Moment hierarchy for the transverse-field Ising ferromagnet on the J₁–J₂–J₃ square lattice, J = (−1, −0.6, −0.5), h = 6

Spins 1/2 with Pauli matrices X, Y, Z sit on the infinite J₁–J₂–J₃ square lattice. Its 2D cell has one site (A), and A(1,0) is A shifted by (1,0) cells. Each cell's six bonds form three symmetry classes:
class 1, J₁ = −1: A–A(1,0), A–A(0,1) (first neighbours, making a connected net)
class 2, J₂ = −0.6: A–A(1,1), A–A(1,−1) (second neighbours, making separate nets)
class 3, J₃ = −0.5: A–A(2,0), A–A(0,2) (third neighbours, making separate nets)
H = Σ J ZᵢZⱼ − h Σ Xᵢ counts each bond once, with h = 6. Bound the ground-state energy per site, e.

Bounds and proved ranges are rounded outwards (lower ends down, upper ends up), and a tiny safety margin can shift even round values. Gaps and percentages come from the printed numbers.

Let z₁, z₂, z₃ be the means of ⟨ZZ⟩ over each class and x that of ⟨X⟩ over the sites. Then e = −2z₁ − 1.2 z₂ − z₃ − 6x. A site's X term anticommutes with its half of its bonds, of norm 4.2. Their squares add, so e ≥ −√(6² + 4.2²) ≥ −7.3240.

Any state bounds e from above. These repeat a unit along the given cell vectors, perhaps with commuting or disjoint gates on top, so that interval arithmetic can evaluate them on the infinite lattice.
optimized unit | repeated by | e ≤
one unentangled spin | (1,0) (0,1) | −6.3428
one spin with 6 commuting gates exp(−iθSᶻSᶻ), one a bond, in local axes | (1,0) (0,1) | −6.3755
one 16-site cluster | (4,0) (0,4) | −6.3643
one 16-site cluster joined by three 4-site gates | (4,0) (0,4) | −6.3716

The matrix ⟨P†Q⟩ over any list of operators is positive semidefinite in every state. A ground state averaged over symmetries keeps its energy, so entries can be equated under translations and 8 point operations, and many vanish or coincide by spin symmetries and time reversal. Optimizing over the remaining entries, or moments, is a semidefinite program, whose dual certificate is verified in interval arithmetic. The list is centred on A, with 1 included, and reach is the sum of an operator's sites' distances from the centre, in bonds. For example, with A, A(1,0), A(1,1), A(2,0) as sites 0 to 3, the matrix's real part includes
P \ Q | Z₀ | Z₁ | Z₂ | Z₃ | iY₀
Z₀ | 1 | z₁ | z₂ | z₃ | x
Z₁ | z₁ | 1 | z₁ | z₁ | 0
Z₂ | z₂ | z₁ | 1 | z₂ | 0
Z₃ | z₃ | z₁ | z₂ | 1 | 0
iY₀ | x | 0 | 0 | 0 | 1

rung | operators added (how many) | moments | e ≥ | relative gap to −6.3755 | uncertified z₁, z₂, z₃, x | seconds
1 | X, Y, Z to reach 1 (39); H's own bond strings to reach 1 (12) | 42 | −6.5097 | 2.1% | 0.47, 0.46, 0.46, 0.76 | <0.1
2 | X, Y, Z to reach 2 (123); H's own bond strings to reach 2 (42) | 178 | −6.4410 | 1.0% | 0.48, 0.46, 0.45, 0.75 | 0.1
3 | other Pauli strings on bonds to reach 2 (336) | 1203 | −6.4032 | 0.43% | 0.46, 0.45, 0.44, 0.75 | 3
4 | X, Y, Z to reach 4 (435); H's own bond strings to reach 4 (178) | 2704 | −6.3928 | 0.27% | 0.46, 0.45, 0.44, 0.75 | 29

Starting from rung 3's −6.4032, each group of operators is either dropped or extended by one shell, and the extensions' gains were used to choose rung 4:
operators | e ≥ if dropped | next reach (how many) | moments | e ≥ if extended
X, Y, Z | −6.4488 | 3 (255) | 1584 | −6.3954
H's own bond strings | −6.4033 | 3 (114) | 1544 | −6.4030
other Pauli strings on bonds | −6.4410 | not run | – | –
Dropping X, Y, Z costs most, 0.0456 or 165% of that rung's gap. Of the extensions that were run, that of X, Y, Z gains most, 0.0078 or 28% of that rung's gap.

Rung 4 raises the −7.3240 found by hand to −6.3928, with a separate certificate that isn't printed. So −6.3928 ≤ e ≤ −6.3755, which is 0.0327 to 0.0500 below the unentangled state's −6.3428. Quantum Monte Carlo on 900 sites at temperature 1/10 gives an uncertified −6.3756 ± 0.0022. Minimizing and maximizing a mean under rung 3 and e ≤ −6.3755 bounds it too.
symmetry-averaged mean | rung 4, uncertified | best trial state | proved range
z₁ | 0.461 | 0.468 | 0.327 to 0.571
z₂ | 0.450 | 0.460 | 0.310 to 0.565
z₃ | 0.445 | 0.456 | not run
x | 0.748 | 0.739 | 0.666 to 0.840
ZZ on A–A(2,1) (2 steps) | 0.433 | not run | 0.284 to 0.556
ZZ on A–A(2,2) (2 steps) | 0.429 | not run | 0.277 to 0.558
ZZ on A–A(3,2) (3 steps) | 0.424 | not run | 0.275 to 0.559
ZZ on A–A(4,1) (3 steps) | 0.422 | not run | not run
ZZ on A–A(4,3) (4 steps) | 0.421 | not run | not run

At other values of h, rung 3 and a state with commuting gates, its repeating unit and angles chosen afresh for each row, give these bounds, beside the rung's uncertified means:
h | e ≥ | e ≤ | relative gap | z₁ | z₂ | z₃ | x | ZZ on A–A(2,1)
0 | −4.2001 | −4.1999 | 0.0048% | 1.00 | 1.00 | 1.00 | 0.00 | 1.00
2 | −4.4389 | −4.4384 | 0.011% | 0.94 | 0.94 | 0.94 | 0.24 | 0.94
4 | −5.1645 | −5.1582 | 0.12% | 0.77 | 0.76 | 0.76 | 0.49 | 0.76
8 | −8.1533 | −8.1310 | 0.27% | 0.13 | 0.11 | 0.09 | 0.96 | 0.07
10 | −10.1055 | −10.0991 | 0.063% | 0.07 | 0.05 | 0.04 | 0.98 | 0.02
14 | −14.0681 | −14.0665 | 0.011% | 0.05 | 0.03 | 0.02 | 0.99 | 0.01